Casimir bounds for Cu₈ as a cube

All 8 sites are Cu²⁺ (s = 1/2). H = Σ J Sᵢ·Sⱼ over 12 bonds (model values, cm⁻¹):
J = 100 on 1–2, 1–6, 2–3, 3–8, 5–6, 5–8
J = 10 on 1–4, 2–7, 3–4, 4–5, 6–7, 7–8
Bound E₀, the lowest of its 256 energies, by splitting H into solvable pieces.

Bounds are rounded outwards (lower ones down, upper ones up). Gaps, the slack and its shares come from the printed numbers.

If H is a sum of pieces, E₀ is at least the sum of their lowest eigenvalues. S(A) sums the spins on the sites A, so S(A)² = Σ s(s+1) + 2Σ Sᵢ·Sⱼ. Two such spins of sizes a and b, coupled to c (written a ⊗ b → c), have S(A)·S(B) = [c(c+1) − a(a+1) − b(b+1)]/2. Images are under the 12 symmetries generated by (2 6)(3 5) and (1 2)(3 6)(4 7)(5 8).

Minimizing each bond, E₀ ≥ −6×100×(1/2)×(1/2 + 1) − 6×10×(1/2)×(1/2 + 1) = −495. That would need S₁·S(2,4,6) = −3×0.75 = −2.25, below its minimum −1.25.

A star is a site with some of its neighbours. A linear program shares the couplings among stars:
  10 S₁·S(2,4,6) ≥ −10×(1/2)×(3/2 + 1) = −12.5; likewise S₂·S(1,3,7), S₃·S(2,4,8), S₅·S(4,6,8), S₆·S(1,5,7) and S₈·S(3,5,7)
  40 S₁·S(2,6) ≥ −40×(1/2)×(1 + 1) = −40; likewise S₂·S(1,3), S₃·S(2,8), S₅·S(6,8), S₆·S(1,5) and S₈·S(3,5)
Pairs in several pieces get their full J: 2×40 + 2×10 = 100 on 1–2 (and pairs equivalent by symmetry). So E₀ ≥ −6×12.5 − 6×40 = −315. Bicliques such as S(1,3)·S(2,4) gain nothing.

Any state's mean energy bounds E₀ from above. A collinear state with 2, 4, 6, 8 down satisfies every bond and gives −6×25 − 6×2.5 = −165. In a coupled state Sᵢ acts as gᵢS(A) (projection theorem), with g = 1 at first. Joining A to B adds the energy K times the product S(A)·S(B), where K = Σ J gᵢgⱼ over the bonds between them:
  Align S(1,3) to 1: g = 1/2.
  Align S(6,8) to 1: g = 1/2.
  S₄ with S₇, 1/2 ⊗ 1/2 → 0: product (0 − 0.75 − 0.75)/2 = −0.75, K = 0, energy 0.
  S(1,3) with S₂, 1 ⊗ 1/2 → 1/2: product (0.75 − 2 − 0.75)/2 = −1, K = 2×100×(1/2) = 100, energy −100; g scales by (2 − 1)/0.75 = 4/3 and −1/3.
  S(1,2,3) with S₅, 1/2 ⊗ 1/2 → 1: product (2 − 0.75 − 0.75)/2 = 0.25, K = 0, energy 0; g scales by 1/2 and 1/2.
  S(1,2,3,5) with S(6,8), 1 ⊗ 1 → 0: product (0 − 2 − 2)/2 = −2, K = 2×100×(1/3)×(1/2) + 2×100×(1/2)×(1/2) = 250/3, energy −500/3.
So E₀ ≤ −100 − 500/3 = −800/3, with S = 0.

method | certified E₀ | relative gap to −285.54
12 bonds | ≥ −495.00 | 73%
+ 32 stars | ≥ −315.00 | 10%
+ 6 bicliques | ≥ −315.00 | 10%
+ mixtures of S(A)², S(B)², S(A)·S(B) (<0.1 s) | ≥ −315.00 | 10%
SDP, ⟨O†O⟩ ≥ 0 for O linear in the spins (6 moments, <0.1 s) | ≥ −495.01 | 73%
SDP, O quadratic (34 moments, <0.1 s) | ≥ −285.69 | 0.053%
collinear | ≤ −165.00 | 42%
coupled | ≤ −266.66 | 6.6%
diagonalization (blocks ≤ 28, <0.1 s) | −285.55 to −285.54 | 0

Uncertified ⟨Sᵢ·Sⱼ⟩, averaged over images, in the ground state (coupled state in brackets): −0.458 (−0.444) on 1–2, −0.175 (0.000) on 1–4. The last split's slack, −285.54 + 315 = 29.46, divides among its pieces by how far their means in that state (from unrounded correlations) exceed their minima:
piece | mean | minimum | share with images
40 S₁·S(2,6) | −36.67 | −40 | 68%
10 S₁·S(2,4,6) | −10.92 | −12.5 | 32%

Diagonalization finds S = 0 for the ground state. It puts other total spins, led by 1, above −281.90, so at least 3.64 cm⁻¹ higher.